Rydberg blockade on a 23-site patch of the square lattice, at detuning Δ = 1.5

23 atoms sit on a square grid of spacing 1 (dots are empty):
  1  .  .  .  .  .  .
  2  3  4  .  .  .  .
  .  5  6  7  .  .  8
  9 10 11 12 13 14 15
 16  .  . 17 18 19  .
  .  .  .  . 20 21 22
  .  .  .  .  .  . 23
A radius of 2.1 blockades 68 pairs. No such pair may be doubly excited. In units of half the Rabi frequency, H = −Σ σˣᵢ − Δk on the allowed configurations, where k counts excited atoms and Δ = 1.5. Bound the lowest energy E₀.

Bounds, including those on Hψ/ψ, ⟨k⟩ and the cliques' levels, are rounded outwards (lower ones down, upper ones up). Widths come from the printed bounds.

Keeping the blockade only inside the cliques {1,2,3}, {4,5,6,7,11}, {8,14,15}, {9,10,16}, {12}, {13,17,18,19,20}, {21,22,23} enlarges the space, which can only lower the energy. Each clique is then a superatom whose drive grows as √size, with lowest level −(1.5 + √(2.25 + 4×5))/2 > −3.109, −(1.5 + √(2.25 + 4×3))/2 > −2.638 and −(1.5 + √(2.25 + 4×1))/2 = −2, so E₀ ≥ −2×3.109 − 4×2.638 − 2 = −18.77.

Off-diagonal elements are ≤ 0, so E₀ ≥ min Hψ/ψ for any ψ > 0 (Barta). The N(k) configurations with k excitations leave at most F(k) atoms free to be excited. Take ψ = 0.77ᵏ. Then Hψ/ψ (last column) is lowest for an excited set that leaves the most free:
k | N | such a set | its free atoms | F | −k/0.77 − 1.5k − 0.77F ≥
0 | 1 | {} | {1…23} | 23 | −17.71
1 | 23 | {1} | {4…23} | 20 | −18.2
2 | 185 | {1,8} | {4,5,6,7,9…13,16…23} | 17 | −18.69
3 | 657 | {1,8,16} | {4,5,6,7,11,12,13,17…23} | 14 | −19.18
4 | 1109 | {1,8,16,23} | {4,5,6,7,11,12,13,17,18,19,20} | 11 | −19.67
5 | 860 | {1,4,8,9,23} | {12,13,17,18,19,20} | 6 | −18.62
6 | 249 | {1,4,8,9,12,23} | {19,20} | 2 | −18.34
7 | 9 | {1,4,8,9,12,19,23} | {} | 0 | −19.6
So this ψ gives E₀ ≥ −19.67. From above, ψ = 0.95ᵏ weights the rows by N×0.9025ᵏ ≈ 1, 20.8, 151, 483, 736, 515, 135, 4.39. The unrounded weights give ⟨k⟩ ≥ 3.973, so E₀ ≤ −(1.5 + 2/0.95)⟨k⟩ ≤ −14.32.

Now let ψ be any function of k. Barta gives E₀ ≥ −18.97 if every ratio r(k) = ψ(k+1)/ψ(k) has F(k)r(k) ≤ 18.97 − 1.5k − k/r(k−1). Rounding each down:
  r(0) = 18.97/23 → 0.824
  r(1) = (18.97 − 1.5 − 1/0.824)/20 → 0.812
  r(2) = (18.97 − 3 − 2/0.812)/17 → 0.794
  r(3) = (18.97 − 4.5 − 3/0.794)/14 → 0.763
  r(4) = (18.97 − 6 − 4/0.763)/11 → 0.702
  r(5) = (18.97 − 7.5 − 5/0.702)/6 → 0.724
  r(6) = (18.97 − 9 − 6/0.724)/2 → 0.841
and finally 18.97 − 10.5 − 7/0.841 ≈ 0.15 ≥ 0. This is a tridiagonal eigenproblem with squared off-diagonals (k+1)F(k) = 23, 40, 51, 56, 55, 36, 14. Rayleigh's upper bound replaces F(k) by its mean (k+1)N(k+1)/N(k), giving 23, 2²×185/23 ≈ 32.2, 3²×657/185 ≈ 32.0, 4²×1109/657 ≈ 27.0, 5²×860/1109 ≈ 19.4, 6²×249/860 ≈ 10.4, 7²×9/249 ≈ 1.77.

Or each excited atom brings its own factor:
atoms | neighbours | factor | true occupation ≈
1, 23 | 1: {2,3} | 1.16 | 0.71
8, 16 | 8: {14,15} | 1.09 | 0.54
2, 22 | 2: {1,3,4,5,9} | 0.79 | 0.03
9, 15 | 9: {2,5,10,11,16} | 0.87 | 0.16
3, 21 | 3: {1,2,4,5,6,10} | 0.53 | 0.02
4, 20 | 4: {2,3,5,6,7,11} | 0.89 | 0.38
6, 18 | 6: {3,4,5,7,10,11,12} | 0.64 | 0.05
7, 17 | 7: {4,5,6,11,12,13,17} | 0.53 | 0.05
10, 14 | 10: {3,5,6,9,11,12,16} | 0.57 | 0.02
5, 19 | 5: {2,3,4,6,7,9,10,11} | 0.74 | 0.15
12 | 12: {6,7,10,11,13,14,17,18} | 1.12 | 0.44
11, 13 | 11: {4,5,6,7,9,10,12,13,17} | 0.47 | 0.02
Of the 3093 configurations, none is worse than the first of these three:
  none excited, all free: −2×1.16 − 2×0.79 − 4×0.53 − 2×0.89 − 2×0.74 − 2×0.64 − 2×1.09 − 2×0.87 − 2×0.57 − 2×0.47 − 1.12 ≥ −17.680
  {2,6,8,13,16,21} excited, none free: −9 − 1/0.79 − 1/0.64 − 2/1.09 − 1/0.47 − 1/0.53 ≥ −17.678
  {1,4,8,10,13,21} excited, none free: −9 − 1/1.16 − 1/0.89 − 1/1.09 − 1/0.57 − 1/0.47 − 1/0.53 ≥ −17.672
So E₀ ≥ −17.680, against −19.67 with one factor.

Barta's and Rayleigh's bounds, each optimized separately, with parameters counted after symmetry and widths relative to the 4.9536 that driving provably gains below −10.5:
  ψ(k), from the two tridiagonal eigenvalues (7 parameters): [−18.9605, −14.4081], 92%
  a factor per excited atom (12 parameters): [−17.6673, −15.3498], 47%
  × a function of k (18 parameters): [−16.8727, −15.3654], 30%
  × a factor per free atom (28 parameters, 0.2 s): [−15.8658, −15.4392], 8.6%
  × pair factors at distance 2 in the blockade graph (65 parameters, 1 s): [−15.7187, −15.4443], 5.5%
  eigenvector (all 3093 configurations): [−15.4537, −15.4536]

Eigenvectors also give E₀ ≥ −14.3351 at Δ = 1.25 and −16.6807 at 1.75. By concavity in Δ, the ground state's ⟨k⟩ lies between 4(15.4536 − 14.3351) = 4.474 and 4(16.6807 − 15.4536) = 4.9084.